¹⁰Be in the p3/2–p1/2 shell model with a contact force, spin 2

¹⁰Be is modelled as two protons and four neutrons outside an inert ⁴He core, in the finite basis of the orbits 0p3/2 and 0p1/2 at ε = 0 and 3 MeV. They interact only through the contact force −C b³ δ(r₁ − r₂), for oscillator orbitals of length b, with C = 60 MeV for pairs of isospin 0 and 80 MeV for isospin 1. Bound E, the lowest of the 17 levels with spin I = 2.

Bounds are rounded outwards (lower ones down, upper ones up). Gaps come from the printed numbers, and each set of other percentages is rounded to sum to 100%, counting any unlisted rest.

Diagonal elements of the interaction V, in MeV:
p3/2–p3/2, J = 0…3: −4.23, −1.90, −0.85, −1.90
p3/2–p1/2, J = 1, 2: −3.17, −1.90 (T = 0) and 0, −1.69 (T = 1)
p1/2–p1/2, J = 0, 1: −2.12, −1.59
Between J = 0 pairs in p3/2, p1/2, V ≈ [−4.23, −2.99; −2.99, −2.12].

Average over all determinants of protons (p3/2)², neutrons (p3/2)⁴. Pair counts times means of the unrounded V, isospin 0 then 1, are 5·(−1.9048) + 10·(−1.4110) for p3/2–p3/2. With Σε = 0, this centroid, taken without regard to spin, is −23.63.

H is the sum over 15 pairs of V + (ε₁ + ε₂)/5, whose lowest eigenvalues, with their (J, T), are at least −5.997 (0, 1), −4.385 (1, 0), −2.174 (2, 1) and −1.905 (3, 0). So E ≥ 15·(−5.997) ≥ −89.96. By Yang's bound one pair state holds at most 6·8/(2·12) = 2 pairs, so filling the multiplets gives E ≥ 6·(−5.997) + 6·(−4.385) + 3·(−2.174) ≥ −68.82.

Minimizing ⟨H⟩ over two-body density matrices that obey necessary conditions gives a lower bound. Coupled to good angular momentum, the matrix has 15 entries, with ⟨I²⟩ = 6 (which fixes the spin only on average) and ⟨T²⟩ ≥ 2. D, Q and G require ⟨O†O⟩ ≥ 0 for O = aa, a†a† and a†a, and T1 and T2 require ⟨O†O + OO†⟩ ≥ 0 for a†a†a† and a†a†a, in blocks labelled by the rank and isospin of O. Where a row's optimum clearly violates a block not yet imposed, one is named. The last row gives up isospin averaging, to fix exactly Z = 2 valence protons.
conditions | blocks, largest size | E ≥ | gap | violated eigenvalue | time
D | 6, 3 | −57.47 | 788% | G(1, 0): −1.4 | 10 ms
DQ | 12, 3 | −57.39 | 786% | G(1, 0): −1.6 | 20 ms
DG | 14, 4 | −31.76 | 113% | Q(1, 0): −0.079 | 20 ms
DQG | 20, 4 | −31.49 | 106% | T1(1/2, 1/2): −0.20 | 30 ms
+T1 | 27, 5 | −29.14 | 45% | T2(1/2, 1/2): −0.089 | 30 ms
+T2 | 36, 17 | −28.71 | 33% | – | 70 ms
+sharp Z | 40, 33 | −28.03 | 15% | – | 0.1 s
From above, diagonalization (29 states, 20 ms) gives −27.44. So −28.03 ≤ E ≤ −27.44 MeV, with the lower bound from the +sharp Z row, whose own certificate isn't printed. Gaps to that upper bound are shares of 3.81 MeV, the trial state's gain below the centroid.

In the trial state, the DQG certificate's squares make up its gap of 4.05 MeV (G 84%, Q 16%). Of its 8 G blocks, these matter most. Listed, from unrounded values, are the lowest eigenvalue at the DQ optimum, the MeV lost if the block is dropped, its squares' value in the trial state, and the main transitions in its leading square.
block | eigenvalue | loss | value | transitions
(1, 0) | −1.60 | 9.5 | 0.79 | 63% p1/2→p3/2, 20% p3/2→p1/2, 13% p1/2→p1/2
(2, 0) | −0.95 | 0.68 | 0.42 | 66% p1/2→p3/2, 34% p3/2→p1/2
(1, 1) | −0.59 | 0.38 | 2.20 | 43% p1/2→p3/2, 39% p3/2→p3/2, 15% p3/2→p1/2

The orbits' occupations (uncertified), and the number of pairs in the fullest J = 0 isotriplet:
optimum | p3/2 | p1/2 | pairs
DQ | 4.00 | 2.00 | 8.00
DQG | 4.67 | 1.33 | 2.44
+T1 | 5.02 | 0.98 | 2.37
+T2 | 5.15 | 0.85 | 2.07
diagonalization | 5.02 | 0.98 | 1.67

The lowest level of each of these spins, with the same H, has these two lower bounds and upper bound:
I | DQG | +T2, proton number fixed exactly | E ≤
0 | −33.92 | −31.23 | −31.17
2 | −31.49 | −28.03 | −27.44
4 | −25.25 | −20.14 | −20.13
Above the I = 0 level, I = 2 lies at 3.14 to 3.79 and I = 4 lies at 11.03 to 11.10 MeV. A mixture of the I = 0 and 4 trial states has the same ⟨I²⟩ as I = 2 and an energy of at most −27.85, so no further positivity condition could lift that spin's bound above that energy.